The occupation of 8a₁ in fluorosilane from density matrices under an energy cap

Fluorosilane, H₃SiF, has Si–F in that order along the threefold axis z, and one H in the yz plane. It has Si–H = 1.49 Å, Si–F = 1.63 Å and ∠HSiF = 109°. Ĥ is the Coulomb Hamiltonian of 6 electrons (20 more are frozen) in 7 orbitals: 7a₁² 3e⁴ of Hartree–Fock (RHF) in cc-pVDZ, and the 4 virtual combinations closest to the STO-3G space. Its rounded integrals define a finite-basis problem, not the continuum one. Energies are in mEh, with totals counted from E(RHF) = −390.162 Eh. The Fock levels are 7a₁ −632 (44% on F), 3e −490 (64% on H), 8a₁ 379 (66% on Si), 9a₁ 433 (61% on Si) and 4e 479 (63% on Si). Percentages are uncertified weights of orbitals on sets of like atoms and, below, of vectors in excitations i → a of the RHF determinant (only the largest are listed).

ψ is the lowest of 260 ¹A′ states (in Cs), and A is the occupation of 8a₁, the number of electrons in that orbital. Operators are projected on these states. Enclose ⟨A⟩ in ψ by semidefinite programs over the 365 elements of the one- and two-electron density matrices, given the electron number N, the spin S and an upper bound U on the energy. Bounds are rounded outwards. Widths are taken from the printed bounds; other table entries, intermediate steps and diagnostics use unrounded values.

The one-electron matrix of A has the rounded eigenvalues 0 (×6), 1. Filling the unrounded ones from either end with 3 pairs gives A₋ = 0 ≤ A ≤ A₊ = 2. Every state has ⟨O†O⟩ ≥ 0 for O ~ aa (D), a†a† (Q) and a†a (G), and ⟨O†O + OO†⟩ ≥ 0 for aaa (T1) and a†aa (T2). For O ~ a†a that keep its spin and spatial symmetry, the eigenstate ψ also obeys 11 Brillouin equations ⟨[Ĥ, O]⟩ = 0 (B) and, being the lowest, stability, ⟨[O†, [Ĥ, O]]⟩ ≥ 0 (St). So ⟨A⟩ lies between the extremes of A over all density matrices that pass these tests and have ⟨Ĥ⟩ ≤ U; no gap is needed. With U = −29.50, from full CI, verified dual solutions give these intervals, whose widths are in units of 0.0102, the distance from RHF's 0 to the uncertified true 0.0102:
conditions | largest block | seconds | energy ≥ | ⟨A⟩ | width
D and occupations ≤ 2 | 18 | 0.17 | −805 | [A₋, 1.29] | 130
DQ | 18 | 0.27 | −59 | [A₋, 0.099] | 9.7
DQG | 29 | 0.50 | −32.7 | [0.002, 0.027] | 2.5
DQG + B | 29 | 0.40 | −32.7 | [0.003, 0.027] | 2.4
DQG + T1 + T2 | 185 | 12 | −29.538 | [0.0089, 0.0116] | 0.26
DQG + T1 + T2 + B | 185 | 13 | −29.538 | [0.0090, 0.0114] | 0.24

B removes 4.0% of the DQG width. It cannot raise the energy bound, since the relaxed set is closed under orbital rotations. T1 and T2 take the distance from that bound to U from 3.2 to 0.038, for which a square-root law predicts a width of 0.025×√(0.038/3.2) ≈ 0.0027; it is 0.0027. Keeping occupations between 0 and 2, DQG + B gives [0.001, 0.056] without D, [0.002, 0.031] without Q and [A₋, 0.098] without G.

On states of this N and S, with the squares O†O sorted by O's spin, the DQG certificates read, with rounded multipliers, A − 0.002 ⪰ 0.000842(U − Ĥ) + squares, whose mean in ψ includes 30% from triplet D, 28% from triplet G and 26% from singlet G; and 0.027 − A ⪰ 0.00318(U − Ĥ) + squares, whose mean in ψ includes 30% from singlet G, 27% from triplet G and 22% from singlet D. DQG's extreme one-electron density matrices (uncertified) differ most in:
element | of A | at the minimum | in ψ | at the maximum
8a₁ | 1 | 0.002 | 0.010 | 0.027
7a₁–8a₁ | 0 | 0.0004 | 0.003 | 0.013
3e (one orbital) | 0 | 1.985 | 1.982 | 1.973
7a₁ | 0 | 1.993 | 1.990 | 1.980
The minimum has |⟨[Ĥ, O]⟩| = 8.1 for the rotation of 8a₁ into 9a₁, and a violated doublet T2 condition, led by a†(3e) a(3e) a(9a₁). The maximum has |⟨[Ĥ, O]⟩| = 8.4 for the rotation of 7a₁ into 8a₁, and a violated doublet T2 condition, led by a†(3e) a(7a₁) a(8a₁).

Looser caps give these intervals, beside the extremes over genuine states under the same cap:
cap U | all ¹A′ states (uncertified) | DQG | DQG + B | DQG + B + St
none | – | [A₋, A₊] | [A₋, A₊] | [A₋, 1.84]
0 (RHF) | [0.000, 0.084] | [A₋, 0.095] | [A₋, 0.092] | [A₋, 0.092]
−28.9 (CISD) | [0.006, 0.016] | [0.001, 0.029] | [0.002, 0.029] | [0.002, 0.029]
−29.50 (full CI) | [0.0095, 0.0108] | [0.002, 0.027] | [0.003, 0.027] | [0.003, 0.027]